A one-dimensional complex A₅B with contact forces

The real line holds five bosons A of mass 4 and charge −1 and one particle B of mass 3 and charge 6. H = Σpᵢ²/2mᵢ + Σgᵢⱼδ(xᵢ − xⱼ) over 15 pairs (ħ = 1), with the charges' products g(AA) = 1 and g(AB) = −6. Is A₅B stable, and where is the bottom E of its spectrum?

Decimal bounds are rounded outwards (lower ones down, upper ones up). Percentages come from the printed bounds.

A pair of reduced mass μ has the cusp exp(−κ|x|), with κ = −μg: κ(AA) = −1 × 2 = −2 and κ(AB) = 6 × 12/7 = 72/7. So AB is bound at −½ × 72/7 × 6 = −216/7.

Hall–Post: the internal kinetic energy is the sum of the pairs' relative ones with weights (mᵢ + mⱼ)/23, and each weight divides that pair's energy. Dropping the AA repulsion leaves E ≥ −5 × (216/7)/(7/23) = −24840/49 ≥ −506.9388.

Barta: E is at least the least Hψ/ψ of any positive ψ. The product ψ of the 15 cusps cancels every δ, and decays in each gap at the rate a = Σκ of the pairs spanning it. With vᵢ = −∂ᵢ ln ψ/mᵢ, the three orderings up to reflection have
ordering | a | v | Hψ/ψ = −Σ½mv² | probability
AAAAAB | 16/7, 60/7, 132/7, 232/7, 360/7 | −4/7, −11/7, −18/7, −25/7, −32/7, 120/7 | −32/49 − 242/49 − 648/49 − 1250/49 − 2048/49 − 21600/49 = −25820/49 | 2/221
AAAABA | 16/7, 60/7, 132/7, 232/7, 16/7 | −4/7, −11/7, −18/7, −25/7, 72/7, 4/7 | −32/49 − 242/49 − 648/49 − 1250/49 − 7776/49 − 32/49 = −9980/49 | 45/221
AAABAA | 16/7, 60/7, 132/7, 60/7, 16/7 | −4/7, −11/7, −18/7, 24/7, 11/7, 4/7 | −32/49 − 242/49 − 648/49 − 864/49 − 242/49 − 32/49 = −2060/49 | 174/221
The least value, in AAAAAB, proves E ≥ −25820/49 ≥ −526.9388. The probabilities go as 1/Πa, and averaging gives E ≤ −7220/91 ≤ −79.3406.

The v need not be a gradient. Squaring ∂ᵢ + mᵢvᵢ proves E ≥ −max Σ½mv² whenever the separation speeds of two neighbours, before and after their exchange, add up to at least −2g: −2 for AA and 12 for AB. The optimum rounds to this, with v reversed and negated in mirror images.
ordering | v | Σ½mv²
AAAAAB | 0, −0.14, −1.14, −2.14, −3.14, 8.77 | 146.88615
AAAABA | −0.78, −1.78, −2.78, −3.78, 5.17, 5.26 | 147.01575
AAABAA | −2.28, −3.28, −4.28, 1.72, 4.77, 3.77 | 146.9196
In AAABAA, for instance, AA has 2 × (−1) = −2, AB has 6 + 6 = 12 with AABAAA and BA has 3.05 + 8.95 = 12 with AAAABA. Hence E ≥ −147.01575.

For an upper bound, let the rate in a gap depend freely on the two groups that it separates: a = 10.1 for A–A₄B, 35.9 for B–A₅, 20.1 for A₂–A₃B, 33.2 for AB–A₄ and 28.1 for A₃–A₂B.
ordering | probability, rounded to sum to 1 | v | Σ½mv² | contacts Σga
AAAAAB | 0.0959 | −2.525, −2.5, −2, −1.275, −0.675, 359/30 | 252.2 | 10.1 + 20.1 + 28.1 + 33.2 − 215.4 = −123.9
AAAABA | 0.3409 | −2.525, −2.5, −2, −1.275, 7.7, 2.525 | 138.2 | 10.1 + 20.1 + 28.1 − 199.2 − 60.6 = −201.5
AAABAA | 0.5632 | −2.525, −2.5, −2, 8/3, 2.5, 2.525 | 69.17 | 10.1 + 20.1 − 168.6 − 120.6 + 10.1 = −248.9
The unrounded entries give E ≤ −110.4914, and sums of 3, 8 and 24 such functions, which lack in–out correlation between identical particles, give −111.5960, −112.5944 and −113.1555 (1.0 s).

Against E ≤ −113.1555, relative gaps are 348% for Hall–Post, 366% for Barta and 30% for the unrounded v, whose bound is −146.9438 (10 ms). Dropping the AA repulsion lowers that to −196.431.

The same bound on the fragments gives thresholds of at least −121.6105 for A + A₄B, at least −93.4462 for A₂ + A₃B, at least −62.9197 for A₃ + A₂B, −216/7 for AB + A₄ and 0 for B + A₅. The upper bound is not below the value for A + A₄B, so stability is left open.